Two-orbital bosons with pair exchange on the zigzag chain at filling 1/2

Each site of the infinite zigzag chain (short bonds join i to i + 1, and long bonds i to i + 2) holds any number of bosons a and b, with n = n_a + n_b. A site has 2 short bonds and 2 long bonds.
H = −Σ_short K_ij − ¼ Σ_long K_ij + Σ u_i, with K_ij = a_i†a_j + b_i†b_j + h.c. and u = (9/2)n(n − 1) − (3/2)(a†² + b†²)(a² + b²).
Bound e, the lowest energy per site at mean density ⟨n⟩ = 1/2.

Bounds and percentage ranges are rounded outwards (lower ends down, upper ends up). Gaps and other percentages come from the printed numbers.

Anderson's bound writes H as a sum of overlapping cluster Hamiltonians h, each at least its lowest level. A chemical potential handles the density: replacing u by v = u + 1.3n shifts e by 0.65. Each h conserves N = Σ n, so small N can be diagonalized (levels at or near the minimum are rounded down, to certified floors). For the tail of large N, h is bounded by a sum of one-site floors, since ±K_ij ≤ n_i + n_j, and (a†² + b†²)(a² + b²) ≤ n² gives u ≥ −(9/2)n + 3n².
A short bond has h = −K₁₂ + 0.4(v₁ + v₂). On |b, b⟩, |a, b⟩, |a, a⟩, |b², 0⟩, |ab, 0⟩, |a², 0⟩ (symmetrized) it is [1.04, 0, 0, −2, 0, 0; 0, 1.04, 0, 0, −2, 0; 0, 0, 1.04, 0, 0, −2; −2, 0, 0, 3.44, 0, −1.2; 0, −2, 0, 0, 4.64, 0; 0, 0, −2, −1.2, 0, 3.44]. For N = 0…3 the lowest levels are 0, −0.4801, −0.448, 0.831. For whole n the floor is 1.2n² − 2.28n ≥ 2n − 3.76 on each end, so h ≥ 2N − 7.52, which is at least 0.48 from N = 4 on.
A long bond has 1/4 times the h of a short bond.
So e ≥ −0.65 − 0.4801 − 0.1201 ≥ −1.251.

For the star of bonds around a site, let h be 0.55u + 0.75n at the centre, plus the mean of 0.35u + 0.58n − K over its 2 short neighbours, plus the mean of 0.1u + 0.06n − 0.25K over its 2 long neighbours. For N = 0…5 the lowest levels are 0, −0.262, −0.3726, −0.3722, −0.324, −0.181, and none is below 0.004 from there to N = 10. For whole n the floor is 1.65n² − 2.975n ≥ 0.6n − 1.925 on the centre, 0.525n² − 0.9975n ≥ 0.6n − 1.095 on each of 2 tips and 0.15n² − 0.32n ≥ 0.6n − 1.41 on each of 2 tips, so h ≥ 0.6N − 6.935, which is at least −0.335 from N = 11 on. The stars add up to H with u replaced by u + 1.39n, so e ≥ −0.695 − 0.3726 ≥ −1.068.

Trial states bound e from above. The best Gutzwiller product of one-site states that was found has probabilities P(0), P(1), … ≈ 0.539, 0.423, 0.037, 0.001, <0.001, … with a condensate amplitude of 0.66. From its unrounded amplitudes, on-site energy 0.1696 and hopping −1.0735 give e ≤ −0.903. Products of clusters of 2 sites, holding 1/2 of the short bonds, give −0.924. Matrix-product states of bond dimension 2, 4, 8 and 12 give −0.968, −0.989, −0.994 and −0.995.

In the table, a cluster's bonds first have equal weights within a class, each with its share of its ends. Then each u, n and bond gets its own weight. The chemical potential is optimized for every entry. Sectors up to the listed N are certified one by one, on symmetric states, which hold the lowest level by Perron–Frobenius. A star's rim is the bonds among its tips. Gaps from the reweighted bounds to −0.995 are relative to T = 1.12, the size of the hopping energy in the matrix-product state.
clusters | sites | N ≤ | states in the largest sector | e ≥ (equal) | e ≥ (reweighted) | gap | seconds
bonds | 2, 2 | 18 | 670 | −1.251 | −1.251 | 23% | 0.6
pairs of adjacent bonds of one class | 3, 3 | 7 | 416 | −1.126 | −1.126 | 12% | 0.2
triangles | 3 | 7 | 416 | −1.123 | −1.123 | 11% | 0.09
two triangles on one bond | 4 | 8 | 3235 | −1.116 | −1.114 | 11% | 0.3
stars | 5 | 10 | 26978 | −1.088 | −1.068 | 6.5% | 3
stars with their rims | 5 | 10 | 46378 | −1.056 | −1.054 | 5.3% | 8

Once averaged over the lattice's symmetries, a state has the same ⟨n⟩, ⟨u⟩ and ⟨K⟩ throughout each class, and reweighting exploits that. The optimum of the equally weighted stars with their rims has these uncertified averages:
part | averages | its best share of the class's u or K
α: 1 site of degree 4 | ⟨n⟩ = 0.50, ⟨u⟩ = 0.123 | 0.38
β: 2 sites of degree 3 | ⟨n⟩ = 0.51, ⟨u⟩ = 0.116 | 0.42
γ: 2 sites of degree 2 | ⟨n⟩ = 0.48, ⟨u⟩ = 0.096 | 0.20
2 short bonds α–β | ⟨K⟩ = 0.94 | 0.67
2 long bonds α–γ | ⟨K⟩ = 0.89 | 0.84
1 long bond β–β | ⟨K⟩ = 0.89 | 0.16
2 short bonds β–γ | ⟨K⟩ = 0.95 | 0.33
After reweighting, ⟨u⟩ = 0.114 on sites, ⟨K⟩ = 0.94 on short bonds and ⟨K⟩ = 0.90 on long bonds. Leaving the weights of n, of u or of the bonds unoptimized gives −1.055, −1.055 or −1.056. With all weights free, also making equivalent sites agree on every P(n) up to n = 4 gives −1.053. At the reweighted optimum (−1.054) the 5-site cluster has N = 2 and 3 with weights 0.50 and 0.50, and P(n) ≈ 0.534, 0.433, 0.033, <0.001, … on a site of degree 4, against 0.533, 0.434, 0.033, <0.001, … in the matrix-product state. Thus −1.053 ≤ e ≤ −0.995, and the Gutzwiller bound is too high by 8.2% to 14% of T.

With the hopping scaled by s, using reweighted two triangles on one bond:
s | e ≥ | Gutzwiller e ≤
1/4 | −0.243 | −0.178
1/2 | −0.521 | −0.396
3/4 | −0.814 | −0.641
5/4 | −1.418 | −1.177
3/2 | −1.725 | −1.457
2 | −2.342 | −2.034
As e is concave in s, the true hopping energy at s = 1 is at least (−2.342 + 0.995)/1 = −1.347 and at most (−0.995 + 0.243)/0.75 < −1.002.